Testing twelve moments of four fermion modes

The c are fermion operators, and n = c†c. Does any state have these means?
  (a) ⟨n₁⟩ = 0.4, ⟨n₂⟩ = 0.7, ⟨n₄⟩ = 0.1, ⟨n₁n₂⟩ = 0.15, ⟨n₁n₃⟩ = 0.25, ⟨n₂n₃⟩ = 0.5, ⟨n₂n₄⟩ = 0.05, ⟨n₃n₄⟩ = 0.05, ⟨c†₁c₄⟩ = 0.3, ⟨n₂c†₁c₄⟩ = 0.35, ⟨n₃c†₁c₄⟩ = −0.35, ⟨c†₁c†₄c₃c₂⟩ = −0.5
  (b) ⟨n₁⟩ = 0.9, ⟨n₂⟩ = 0.35, ⟨n₄⟩ = 0.65, ⟨n₁n₂⟩ = 0, ⟨n₁n₃⟩ = 0.45, ⟨n₂n₃⟩ = 0, ⟨n₂n₄⟩ = 0.35, ⟨n₃n₄⟩ = 0.05, ⟨c†₁c₄⟩ = 0.15, ⟨n₂c†₁c₄⟩ = −0.1, ⟨n₃c†₁c₄⟩ = −0.05, ⟨c†₁c†₄c₃c₂⟩ = 0.2
  (c) ⟨n₁⟩ = 0.2, ⟨n₂⟩ = 0.5, ⟨n₄⟩ = 0.4, ⟨n₁n₂⟩ = 0.1, ⟨n₁n₃⟩ = 0.1, ⟨n₂n₃⟩ = 0.3, ⟨n₂n₄⟩ = 0, ⟨n₃n₄⟩ = 0.4, ⟨c†₁c₄⟩ = −0.2, ⟨n₂c†₁c₄⟩ = 0.1, ⟨n₃c†₁c₄⟩ = 0, ⟨c†₁c†₄c₃c₂⟩ = 0.2
  (d) ⟨n₁⟩ = 0.4, ⟨n₂⟩ = 0.1, ⟨n₄⟩ = 0.8, ⟨n₁n₂⟩ = 0.1, ⟨n₁n₃⟩ = 0.2, ⟨n₂n₃⟩ = 0, ⟨n₂n₄⟩ = 0.1, ⟨n₃n₄⟩ = 0.3, ⟨c†₁c₄⟩ = 0, ⟨n₂c†₁c₄⟩ = −0.1, ⟨n₃c†₁c₄⟩ = 0, ⟨c†₁c†₄c₃c₂⟩ = 0.2

(a) For A = x₁·c†₁c₃c₂ + x₂·n₂c₁ + x₃·c†₄c₃c₂ with real x, every state has ⟨A†A + AA†⟩ = xᵀMx ≥ 0 (the T2 condition). Here Mᵢⱼ is the real part of ⟨Oᵢ†Oⱼ + OⱼOᵢ†⟩, for the operators O in A. The given means are real, so the adjoint of each operator has the same mean:
  M₁₁ = ⟨n₁⟩ − ⟨n₁n₂⟩ − ⟨n₁n₃⟩ + ⟨n₂n₃⟩; M₁₂ = 0; M₁₃ = ⟨c†₁c₄⟩ − ⟨n₂c†₁c₄⟩ − ⟨n₃c†₁c₄⟩
  M₂₂ = ⟨n₂⟩; M₂₃ = −⟨c†₁c†₄c₃c₂⟩
  M₃₃ = ⟨n₄⟩ + ⟨n₂n₃⟩ − ⟨n₂n₄⟩ − ⟨n₃n₄⟩
With the given numbers, M = [[0.5, 0, 0.3], [0, 0.7, 0.5], [0.3, 0.5, 0.5]]. No principal 2 × 2 minor is negative. Completing squares,
  10xᵀMx = (1/5)(5x₁ + 3x₃)² + (1/7)(7x₂ + 5x₃)² − (13/35)x₃².

The squared forms are independent, so a negative coefficient makes xᵀMx negative for some x, and no state has these means. For example, A = 2n₂c₁ + 2c†₁c₃c₂ − 3c†₄c₃c₂ demands 4⟨n₁⟩ + 4⟨n₂⟩ + 9⟨n₄⟩ − 12⟨c†₁c₄⟩ − 4⟨n₁n₂⟩ − 4⟨n₁n₃⟩ + 13⟨n₂n₃⟩ − 9⟨n₂n₄⟩ − 9⟨n₃n₄⟩ + 12⟨n₂c†₁c₄⟩ + 12⟨n₃c†₁c₄⟩ + 12⟨c†₁c†₄c₃c₂⟩ ≥ 0, but 4·0.4 + 4·0.7 + 9·0.1 − 12·0.3 − 4·0.15 − 4·0.25 + 13·0.5 − 9·0.05 − 9·0.05 + 12·0.35 + 12·(−0.35) + 12·(−0.5) = −0.3.

(b) With the given numbers, M = [[0.45, 0, 0.3], [0, 0.35, −0.2], [0.3, −0.2, 0.25]]. Completing squares,
  20xᵀMx = (3x₁ + 2x₃)² + (−4x₂ + x₃)² − 9x₂².

No state has these means: A = −n₂c₁ + c†₁c₃c₂ − 2c†₄c₃c₂ demands ⟨n₁⟩ + ⟨n₂⟩ + 4⟨n₄⟩ − 4⟨c†₁c₄⟩ − ⟨n₁n₂⟩ − ⟨n₁n₃⟩ + 5⟨n₂n₃⟩ − 4⟨n₂n₄⟩ − 4⟨n₃n₄⟩ + 4⟨n₂c†₁c₄⟩ + 4⟨n₃c†₁c₄⟩ − 4⟨c†₁c†₄c₃c₂⟩ ≥ 0, but 0.9 + 0.35 + 4·0.65 − 4·0.15 − 0.45 − 4·0.35 − 4·0.05 + 4·(−0.1) + 4·(−0.05) − 4·0.2 = −0.2.

(c) With the given numbers, M = [[0.3, 0, −0.3], [0, 0.5, −0.2], [−0.3, −0.2, 0.3]]. Completing squares,
  10xᵀMx = 3(x₁ − x₃)² + (1/5)(5x₂ − 2x₃)² − (4/5)x₃².

No state has these means: A = n₂c₁ + 2c†₁c₃c₂ + 2c†₄c₃c₂ demands 4⟨n₁⟩ + ⟨n₂⟩ + 4⟨n₄⟩ + 8⟨c†₁c₄⟩ − 4⟨n₁n₂⟩ − 4⟨n₁n₃⟩ + 8⟨n₂n₃⟩ − 4⟨n₂n₄⟩ − 4⟨n₃n₄⟩ − 8⟨n₂c†₁c₄⟩ − 8⟨n₃c†₁c₄⟩ − 4⟨c†₁c†₄c₃c₂⟩ ≥ 0, but 4·0.2 + 0.5 + 4·0.4 + 8·(−0.2) − 4·0.1 − 4·0.1 + 8·0.3 − 4·0.4 − 8·0.1 − 4·0.2 = −0.3.

(d) With the given numbers, M = [[0.1, 0, 0.1], [0, 0.1, −0.2], [0.1, −0.2, 0.4]]. Completing squares,
  10xᵀMx = (x₁ + x₃)² + (x₂ − 2x₃)² − x₃².

No state has these means: A = −2n₂c₁ + c†₁c₃c₂ − c†₄c₃c₂ demands ⟨n₁⟩ + 4⟨n₂⟩ + ⟨n₄⟩ − 2⟨c†₁c₄⟩ − ⟨n₁n₂⟩ − ⟨n₁n₃⟩ + 2⟨n₂n₃⟩ − ⟨n₂n₄⟩ − ⟨n₃n₄⟩ + 2⟨n₂c†₁c₄⟩ + 2⟨n₃c†₁c₄⟩ − 4⟨c†₁c†₄c₃c₂⟩ ≥ 0, but 0.4 + 4·0.1 + 0.8 − 0.1 − 0.2 − 0.1 − 0.3 + 2·(−0.1) − 4·0.2 = −0.1.